Bazley's matrices for the lowest Pᵒ state of two particles of masses 4/3 and 1 around a charge 2

In the continuum, with a fixed nucleus, in units of 1/2 bohr and 4 hartree,
H = 3p₁²/8 + p₂²/2 − 1/r₁ − 1/r₂ + 1/(2r₁₂).
Bound E, the bottom of the spectrum with L = 1 and odd parity.

Final and intermediate bounds are rounded outwards (lower ones down, upper ones up), with their coefficients rounded in the safe direction. Gaps come from the printed bounds.

1. No repulsion. The lowest Pᵒ levels Eₖ are −19/24 (1s2p), −13/18 (1s3p), −67/96 (1s4p) and −103/150 (1s5p), with the continuum at −2/3, so E ≥ −0.79167. The radial functions, before normalizing, are
1s of particle 1: e^(−4r/3); 2p of particle 2: r·e^(−r/2); 3p of particle 2: (6r − r²)e^(−r/3); 4p of particle 2: (80r − 20r² + r³)e^(−r/4).

2. The matrix B of r₁₂. With x < y the two radii, r₁₂'s Legendre series contains (x²/(3y) + y)P₀. Call the radial integrals Dₖ. For example, particle 1's 1s cloud, spherically averaged, lies at a mean distance r + 9/(16r) − (9/(16r) + 3/8)e^(−8r/3) from a point at radius r.
B₁₁ = D₀ ≈ 5.13928
B₁₂ = D₀ ≈ −1.73568
B₂₂ = D₀ ≈ 12.5621
B₁₃ = D₀ ≈ −0.721312
B₂₃ = D₀ ≈ −3.74246
B₃₃ = D₀ ≈ 23.0350

3. Projecting the repulsion. On any span of these states, 1/(2r₁₂) ≥ B⁻¹/2 by Cauchy–Schwarz, while states outside it keep at least the next bare level. With 1s2p alone, B₁₁ ≤ 5.1393 gives E ≥ min(−19/24 + 1/(2·5.1393), −13/18) = −13/18 ≥ −0.72223.
For more states, let M = 2B + diag(1/(Eₖ − e)). By Sylvester's law of inertia, the projected operator has as many levels below e as there are Eₖ < e, less the number of M's negative pivots. Each M below comes from the rounded B, and its pivots have the same signs with the exact B.
With 1s3p added, at e = −0.69987, above two bare levels, M ≈ [−0.61508, −3.47136; −3.47136, −19.6141] has pivots −0.62, −0.023. So E ≥ −0.69987.
With 1s4p added, at e = −0.69987, above two bare levels, M ≈ [−0.61508, −3.47136, −1.442624; −3.47136, −19.6141, −7.48492; −1.442624, −7.48492, 558.0154] has pivots −0.62, −0.023, 580. So E ≥ −0.69987.

4. A trial state. Couple the orbitals e^(−11r) (s) and r·e^(−2r) (p), which have ⟨p²⟩ = 121 and 4, and ⟨1/r⟩ = 11 and 1.
The first has the potential 1/r − (1/r + 11)e^(−22r), which over the second's radial density (128r⁴/3)e^(−4r) gives F⁰ ≈ 1 − 0.000560 − 0.000948 = 0.998492.
Multiplying the exponents by t gives ⟨H⟩ ≤ 47.375t² − 11.50075t, whose minimum at t ≈ 0.1214 proves E ≤ −0.69798.

Result: −0.69987 ≤ E ≤ −0.69798. Relative to the trial energy's rise above step 1, 0.09369, the gaps are 25.9% (one state), 2.0% (two states) and 2.0% (three states). Removing the outer particle within this sector takes between 0.1252 and 0.1329 hartrees.

Second case. With a fixed nucleus, in units of 1/3 bohr and 9 hartree,
H = 3p₁²/8 + p₂²/2 − 1/r₁ − 1/r₂ + 1/(3r₁₂).

1. No repulsion. As in the last case.

2. The matrix B of r₁₂. As in the last case.

3. Projecting the repulsion. On any span of these states, 1/(3r₁₂) ≥ B⁻¹/3 by Cauchy–Schwarz, while states outside it keep at least the next bare level. With 1s2p alone, B₁₁ ≤ 5.1393 gives E ≥ min(−19/24 + 1/(3·5.1393), −13/18) ≥ −0.72681.
For more states, let M = 3B + diag(1/(Eₖ − e)).
With 1s3p added, at e = −0.72640, above one bare level, M ≈ [0.09608, −5.20704; −5.20704, 277.0480] has pivots 0.096, −5.15. So E ≥ −0.72640.
With 1s4p added, at e = −0.72619, above one bare level, M ≈ [0.14522, −5.20704, −2.163936; −5.20704, 289.7165, −11.22738; −2.163936, −11.22738, 104.4740] has pivots 0.15, 103, −4.35. So E ≥ −0.72619.
Likewise, at e = −0.69280, above three bare levels, M ≈ [5.30321, −5.20704, −2.163936; −5.20704, 3.6984, −11.22738; −2.163936, −11.22738, −126.3347] has pivots 5.30, −1.41, −1.16, so the second Pᵒ level is at least −0.69280.

4. A trial state. Couple the orbitals e^(−4r) (s) and r·e^(−r) (p), which have ⟨p²⟩ = 16 and 1, and ⟨1/r⟩ = 4 and 1/2.
The first has the potential 1/r − (1/r + 4)e^(−8r), which over the second's radial density (4r⁴/3)e^(−2r) gives F⁰ = 1/2 − 0.0008 − 0.00128 = 0.49792.
Multiplying the exponents by t gives ⟨H⟩ ≤ 6.5t² − 4.334026t, whose minimum at t ≈ 0.3334 proves E ≤ −0.72245.

Result: −0.72619 ≤ E ≤ −0.72245. Relative to the trial energy's rise above step 1, 0.06922, the gaps are 6.3% (one state), 5.7% (two states) and 5.4% (three states). Removing the outer particle within this sector takes between 0.502 and 0.536 hartrees.

Third case. With a fixed nucleus, in units of 1/4 bohr and 16 hartree,
H = 3p₁²/8 + p₂²/2 − 1/r₁ − 1/r₂ + 1/(4r₁₂).

1. No repulsion. As in the last case.

2. The matrix B of r₁₂. As in the last case.

3. Projecting the repulsion. On any span of these states, 1/(4r₁₂) ≥ B⁻¹/4 by Cauchy–Schwarz, while states outside it keep at least the next bare level. With 1s2p alone, B₁₁ ≤ 5.1393 gives E ≥ min(−19/24 + 1/(4·5.1393), −13/18) ≥ −0.74303.
For more states, let M = 4B + diag(1/(Eₖ − e)).
With 1s3p added, at e = −0.74188, above one bare level, M ≈ [0.47142, −6.94272; −6.94272, 101.1188] has pivots 0.47, −1.13. So E ≥ −0.74188.
With 1s4p added, at e = −0.74155, above one bare level, M ≈ [0.60368, −6.94272, −2.885248; −6.94272, 101.9874, −14.96984; −2.885248, −14.96984, 115.0583] has pivots 0.60, 22.1, −3.45. So E ≥ −0.74155.
Likewise, at e = −0.69990, above two bare levels, M ≈ [9.65992, −6.94272, −2.885248; −6.94272, 5.4500, −14.96984; −2.885248, −14.96984, 596.3417] has pivots 9.66, 0.46, −35.8, so the second Pᵒ level is at least −0.69990.

4. A trial state. Couple the orbitals e^(−7r) (s) and r·e^(−2r) (p), which have ⟨p²⟩ = 49 and 4, and ⟨1/r⟩ = 7 and 1.
The first has the potential 1/r − (1/r + 7)e^(−14r), which over the second's radial density (128r⁴/3)e^(−4r) gives F⁰ ≈ 1 − 0.002439 − 0.003793 = 0.993768.
Multiplying the exponents by t gives ⟨H⟩ ≤ 20.375t² − 7.751558t, whose minimum at t ≈ 0.1902 proves E ≤ −0.73725.

Result: −0.74155 ≤ E ≤ −0.73725. Relative to the trial energy's rise above step 1, 0.05442, the gaps are 10.6% (one state), 8.5% (two states) and 7.9% (three states). Removing the outer particle within this sector takes between 1.129 and 1.199 hartrees.